A two-dimensional exciton with Rashba coupling in both bands

In effective atomic units, H = ½p² + 1.5(σ_xp_y − σ_yp_x) + 0.2(τ_xp_y − τ_yp_x) − 1/r describes the relative motion at zero total momentum, with Pauli matrices σ and τ for the two carriers and no exchange. Enclose E, the second level with J_z = L_z + (σ_z + τ_z)/2 = 0 and even parity under x → −x combined with σ_xτ_x, in the 2D continuum.

Bounds are rounded outwards (lower ones down, upper ones up), and each ε up to which W ≥ 0 is proved is rounded down. Gaps and percentages come from the printed numbers.

The mirror parity makes the two helicities equal, so the couplings add. Without the attraction, H₀ has in this sector the lowest band ½p² − √((1.7p_y)² + (1.7p_x)²). Its minimum is at |p| = 1.7, where the energy is E₀ = −1.7²/2 = −1.445. Below, a label (m, spin) stands for its normalized projection on the mirror sector, so that m = 0 with ↑↓ has the spinor (|↑↓⟩ + |↓↑⟩)/√2.

Giving 0.14p² to the attraction puts its second level in this sector, n = 3/2, at −(2/9)/0.28. Then the band of H₀ − 0.14p² starts at −1.7²/1.44 = −289/144. Together, E ≥ −2.8006.

To prove E ≥ ε, show that H − ε has at most one negative eigenvalue. For a share t of the kinetic energy, write H − ε = [t(p² + λ²)/2 − 1/r] + W. The bracket is diagonal in the Sturmians, which are Coulomb functions with the common exponent λ and ⟨1/r⟩ = 1. Its entries are tλn − 1, with n = radial nodes + |m| + ½, so only the first few are negative. If W ≥ 0, then W ≥ WP(PWP)⁻¹PW for any projector P (Aronszajn), and with P on a few Sturmians that leaves a finite matrix.

Now P takes all Sturmians with n ≤ N. The upper bound is Rayleigh–Ritz's in the same shells, with its own λ, and both are checked in interval arithmetic.
N | functions | λ | t | lower | upper | gap/binding | seconds, given λ
3/2 | 3 | 2.2 | 0.22 | −2.39 | −0.2 | 5.5 | 0.008
5/2 | 5 | 2.1 | 0.18 | −2.16 | −1.30 | 2.2 | 0.008
9/2 | 9 | 2.1 | 0.13 | −1.97 | −1.72 | 0.63 | 0.007
13/2 | 13 | 2.1 | 0.112 | −1.879 | −1.815 | 0.16 | 0.009
19/2 | 19 | 2.1 | 0.105 | −1.8471 | −1.8405 | 0.017 | 0.01
27/2 | 27 | 2.1 | 0.104 | −1.84368 | −1.84343 | 6.3e-4 | 0.01
39/2 | 39 | 2.1 | 0.104 | −1.84355317 | −1.84355188 | 3.2e-6 | 0.01
55/2 | 55 | 2.1 | 0.1 | −1.8435525779 | −1.8435525768 | 2.8e-9 | 0.01
The binding energy obeys 0.3985525768 ≤ E₀ − E ≤ 0.3985525779, and relative gaps use its lower end. The earlier lower bound falls short of the best upper one by 240% (shared kinetic energy).

At N = 27/2 and λ = 2.1, a small t leaves more Sturmians with tλn < 1, and a large t makes W ≥ 0 fail sooner:
t | 1/(tλ) | W ≥ 0 is proved up to ε = | lower
0.01 | 47.6 | −1.4817 | none found
0.03 | 15.9 | −1.5559 | none found
0.06 | 7.94 | −1.6696 | −1.84432
0.104 | 4.58 | −1.8421 | −1.84368
0.2 | 2.38 | −2.2473 | −2.248

The best Ritz function's moments (uncertified) are ⟨1/r⟩ ≈ 0.705, ⟨r⟩ ≈ 1.94, ⟨σ_xp_y − σ_yp_x⟩ ≈ −1.75, ⟨τ_xp_y − τ_yp_x⟩ ≈ −1.75 and ⟨σ·τ⟩ ≈ 1.00. The weights of abs(m) = 0 and 1 are 0.51585 and 0.48415.

Other levels, bounded the same way:
sector | level | lower | upper | level − E ≥ | ≤
J_z = 0, odd mirror parity | 1 | −3.41865 | −3.41855 | −1.57510 | −1.57499
J_z = 1 | 1 | −3.92871 | −3.92870 | −2.08516 | −2.08514
J_z = 2 | 1 | −2.14980 | −2.14973 | −0.30625 | −0.30617
J_z = 0, even mirror parity | 1 | −4.28385 | −4.28384 | −2.44030 | −2.44028

Varying a factor on the coupling:
factor | E₀ | binding at least | at most
0.3 | −0.1301 | 0.28678 | 0.28679
0.7 | −0.7081 | 0.36430 | 0.36431
1 | −1.445 | 0.39855 | 0.39856
1.4 | −2.832 | 0.42714 | 0.42715